The lowest ³Pᵉ level of He, with all forces screened at κ = 0.15

Two electrons move in continuous space around a fixed nucleus of charge 2. In atomic units,
H = p₁²/2 + p₂²/2 − 2exp(−0.15r₁)/r₁ − 2exp(−0.15r₂)/r₂ + exp(−0.15r₁₂)/r₁₂.
The ³Pᵉ sector has L = 1, even parity and antisymmetry in the positions of 1 and 2. It has no s orbitals, so its continuum starts at E∞, the screened 2p energy of He⁺. Enclose its lowest level E₁, relative to the binding energy B₁ = E∞ − E₁, taking the bound on E₂ from a homotopy.

Bounds and the final range are rounded outwards (lower ends down, upper ends up), but Ritz values along the path to the nearest. Gaps, shortfalls and margins come from the printed numbers, unless stated otherwise.

The start. Dropping exp(−0.15r₁₂)/r₁₂ leaves H(0), two electrons in −2exp(−0.15r)/r. Counting nodes in interval arithmetic gives −0.249929509 ≤ E∞ ≤ −0.249929508. Every other orbital with l ≥ 1 lies above −0.032, and twice that exceeds E∞, so below E∞ one electron stays in 2p. Screening raises a level by between 0 and 0.3:
orbital | Coulomb | screened ≥ | Coulomb + 0.3
2p | −0.50000 | −0.24993 | −0.20000
3p | −0.22222 | −0.03173 | 0.07778
There is no 4p level below −0.003.
Adding E∞, the lowest ³Pᵉ levels of H(0) are at least −0.49986 (2p²), −0.28166 (2p3p) and −0.25293 (all the rest).

The homotopy. H(t) = H(0) + t exp(−0.15r₁₂)/r₁₂ increases with t, so a lower bound on a level holds for all later t. Each step picks a t at which level j is still under the known bound ρ on level j + 1, and bounds level j by Temple's inequality, Eⱼ ≥ ⟨H⟩ − σ²/(ρ − ⟨H⟩), for a function of 81 terms with variance σ². It starts from H(0)'s level 3, and rounds each bound down:
t | known | ⟨H(t)⟩ | σ² | new
0.605 | E₃ ≥ −0.25293 | −0.253939 | 9.73e-7 | E₂ ≥ −0.25491
So the index falls from 3 to 2.

The lowest Ritz values along the path, in the homotopy's space of 81 terms, with – for those above E∞:
t | E₁ | E₂
0 | −0.49986 | −0.28164
0.25 | −0.45302 | −0.26720
0.5 | −0.41049 | −0.25698
0.75 | −0.37215 | −0.25096
1 | −0.33789 | –

Temple and Lehmann. Take the bound on E₂ as ρ = −0.25491. No level lies between E₁ and ρ, so (H − E₁)(H + 0.25491) ≥ 0. Any ψ with ⟨H⟩ < −0.25491 and variance σ² then gives E₁ ≥ ⟨H⟩ − σ²/(−0.25491 − ⟨H⟩). Temple's bound uses the lowest Rayleigh–Ritz function, and Lehmann's the function that maximizes the right-hand side, among
ψ = AP(Ω) exp(−r₁ − 0.7r₂) + AP(Ω − 2) exp(−2.2r₁ − 2.2r₂) − (1 ↔ 2),
where wⱼ = xⱼ + iyⱼ, A = w₁z₂ − z₁w₂, and each P(n) is any polynomial of degree n in r₁, r₂, r₁₂ (absent for n < 0). The table gives the Ritz upper bound, that function's variance, the two lower bounds, and the gap from Lehmann to Ritz.
Ω | terms | Ritz | σ² | Temple | Lehmann | gap/B₁ | seconds
0 | 1 | −0.327 | 0.00931 | −0.46 | −0.46 | 1.5 | 0.06
1 | 4 | −0.33736 | 5.97e-4 | −0.3447 | −0.3433 | 0.068 | 0.09
2 | 11 | −0.33785 | 8.38e-5 | −0.3389 | −0.33836 | 0.0058 | 0.3
3 | 23 | −0.337890 | 1.08e-5 | −0.33803 | −0.337975 | 9.7e-4 | 0.5
4 | 42 | −0.3378923 | 1.82e-6 | −0.337915 | −0.337906 | 1.6e-4 | 0.9
5 | 69 | −0.3378926 | 2.53e-7 | −0.3378957 | −0.3378943 | 1.9e-5 | 2
6 | 106 | −0.33789266 | 1.92e-8 | −0.33789290 | −0.33789278 | 1.4e-6 | 4
Interval arithmetic certifies −0.33789278 ≤ E₁ ≤ −0.33789266, and the upper bound gives the scale B₁ ≈ 0.08796.

A certificate of 8 terms:
ψ = (1 − 0.15r₂ + 0.17r₁₂ + 0.025r₂² − 0.043r₁r₂ + 0.024r₁² − 0.0062r₁₂² + 0.0046r₁r₂²) A exp(−r₁ − 0.7r₂) − (1 ↔ 2)
has ⟨H⟩ ≈ −0.33771 and σ² ≈ 1.32e-4. Subtracting 1.32e-4/0.0828 gives E₁ ≥ −0.3394, which is 0.017 B₁ short of the upper bound. Refitting without each term in turn, with unrounded coefficients, multiplies the shortfall by 25, 1.8, 16, 1.9, 3.0, 1.7, 1.9, 1.9.

Where the slack in E₁ is. By quadrature, each range of the larger distance holds these shares of the Ritz function's probability and variance:
max(r₁, r₂) | probability at Ω = 5 | σ² at Ω = 2 | σ² at Ω = 5
below 1 | 0.1% | 14.6% | 9.5%
1 to 2 | 3.7% | 54.2% | 25.6%
2 to 5 | 67.8% | 22.8% | 58.3%
5 to 10 | 27.7% | 6.6% | 5.2%
above 10 | 0.7% | 1.8% | 1.4%

What the starting level buys:
start at t = 0 | steps in t | E₂ ≥ | margin over E₁'s upper bound, in B₁
E₂ ≥ −0.28166 | none | −0.28166 | 0.64
E₃ ≥ −0.25293 | 0.605 | −0.25491 | 0.94

What follows. One unit of energy is about 27.211 eV, and the approximate values come from the lower ends. The last 2 columns show how far each lower bound falls short of the best upper one, divided by that level's scale.
k | Bₖ | ≈ Bₖ in eV | H(0) | Lehmann
1 | 0.08796315 to 0.08796328 | 2.39 | 1.8 | 1.4e-6
Any second ³Pᵉ level is bound by at most 0.0050.